O(4) quantum rotors on the honeycomb bilayer

Each site of the infinite honeycomb bilayer (one layer directly above the other) has a unit vector n with 4 components, whose squared angular momentum L² has levels l(l + 2). A site has 3 in-plane bonds and 1 interlayer bond.
H = ½ Σ L_i² − 4 Σ_in-plane n_i·n_j − 4 Σ_interlayer n_i·n_j.
Bound the ground-state energy per site, e.

Bounds are rounded outwards (lower ones down, upper ones up). Gaps come from the printed bounds.

Write the coupling as −8n·γn, where the matrix γ has 1/4 on in-plane bonds and 1/4 on interlayer bonds. Then −1 ≤ γ ≤ 1, and dropping L² gives e ≥ −8. Next give each bond the share |γ_ij| of its ends' kinetic energy. Its ground state is rotation invariant, and there it is |γ_ij| times the pendulum L² − 16 cos θ, with cos θ = n_i·n_j, which is tridiagonal on the zonal harmonics C_l, since cos θ C_l = ((l + 2)C_(l+1) + l C_(l−1))/(2l + 2). Its off-diagonal entries are negative, so putting any positive numbers in place of the C_l bounds it by the least ratio of a row's value to its C_l. Successive ratios C_l/C_(l−1) = 0.553, 0.384, 0.276, 0.207, 0.194, 1, 1, … give at least −8.848. The shares add up to ½ per site, so e ≥ −4.424.

Completing a square gives L_i² ≥ div F_i − F_i² for any tangent field F_i. For a matrix B = b(γ), let F_i be the part of (Bn)_i tangent to the sphere, and s = n_i·(Bn)_i. Then L_i² ≥ 3(B_ii − s) + s² − (Bn)_i², and s² − 3s ≥ −9/4. What is left of H is a quadratic form in unit vectors, which its extreme eigenvalue bounds, so
e ≥ (3/2) tr b − 9/8 − ½ max(b² + 16γ),
with the trace taken per site and the maximum over −1 ≤ γ ≤ 1. Closed walks, with steps u = 1/4 and v = 1/4, give tr γ² = 3u² + v² = 1/4, tr γ⁴ = 15u⁴ + 18u²v² + v⁴ = 17/128 and tr γ⁶ = 93u⁶ + 225u⁴v² + 45u²v⁴ + v⁶ = 91/1024, while tr γ = tr γ³ = tr γ⁵ = 0.
b = 3.29 − 2.43γ has tr b = 3.29 and b² + 16γ = 10.8241 + 0.0106γ + 5.9049γ² ≤ 16.74, so e ≥ −4.560.
b = 3.97 − 2.38γ − 1.18γ² has tr b = 3.675 and b² + 16γ = 15.7609 − 2.8972γ − 3.7048γ² + 5.6168γ³ + 1.3924γ⁴ ≤ 16.172, so e ≥ −3.699.
b = 4.01 − 1.99γ − 1.04γ² − 0.7γ³ has tr b = 3.75 and b² + 16γ = 16.0801 + 0.0402γ − 4.3807γ² − 1.4748γ³ + 3.8676γ⁴ + 1.456γ⁵ + 0.49γ⁶ ≤ 16.081, so e ≥ −3.541.
The spherical model's b = √(16 − 16γ) has tr b ≥ 3.8357 by Gauss quadrature, so e ≥ −3.372, which is the spin-wave energy less 9/8.

From above, independent rotors with |ψ|² = exp(κ cos θ) have ⟨cos θ⟩ = m(κ) = I₂(κ)/I₁(κ) and energy (3/8)κm − 8m². At κ = 6.8, m = 0.7890 and e ≤ −2.968. If |ψ|² is the distribution of the directions of correlated Gaussian vectors, the bound is only −2.442.

The table collects the lower bounds, by the degree of b. Gaps to −2.968 are relative to the best trial state's |e|, 2.968.
method | e ≥ | gap | seconds
single bonds | −4.424 | 49% | –
degree 1 | −4.560 | 54% | 0.005
degree 2 | −3.699 | 25% | 0.01
degree 3 | −3.541 | 19% | 0.009
degree 5 | −3.425 | 15% | 0.02
degree 8 | −3.389 | 14% | 0.07
square root | −3.372 | 14% | 0.1
So −3.372 ≤ e ≤ −2.968. Second-order perturbation theory gives −(3/2 × 16 + 1/2 × 16)/12 ≈ −2.667, above a trial state. Spin waves give −8 + 3/2 × 3.836 ≈ −2.25, above a trial state.

With N components, the coupling scaled as N(N − 1), and the better lower bound's gap relative to the size of the upper bound:
N | factor | e ≥ (bonds) | e ≥ (square root) | e ≤ | state | gap
2 | 1/6 | −0.791 | −0.676 | −0.576 | product | 17%
3 | 1/2 | −2.262 | −1.788 | −1.560 | product | 15%
5 | 5/3 | −7.28 | −5.43 | −4.80 | product | 13%
9 | 6 | −25.66 | −18.42 | −16.41 | product | 12%
16 | 20 | −84.46 | −59.48 | −55.12 | Gaussian | 7.9%
32 | 248/3 | −346.60 | −240.90 | −231.99 | Gaussian | 3.8%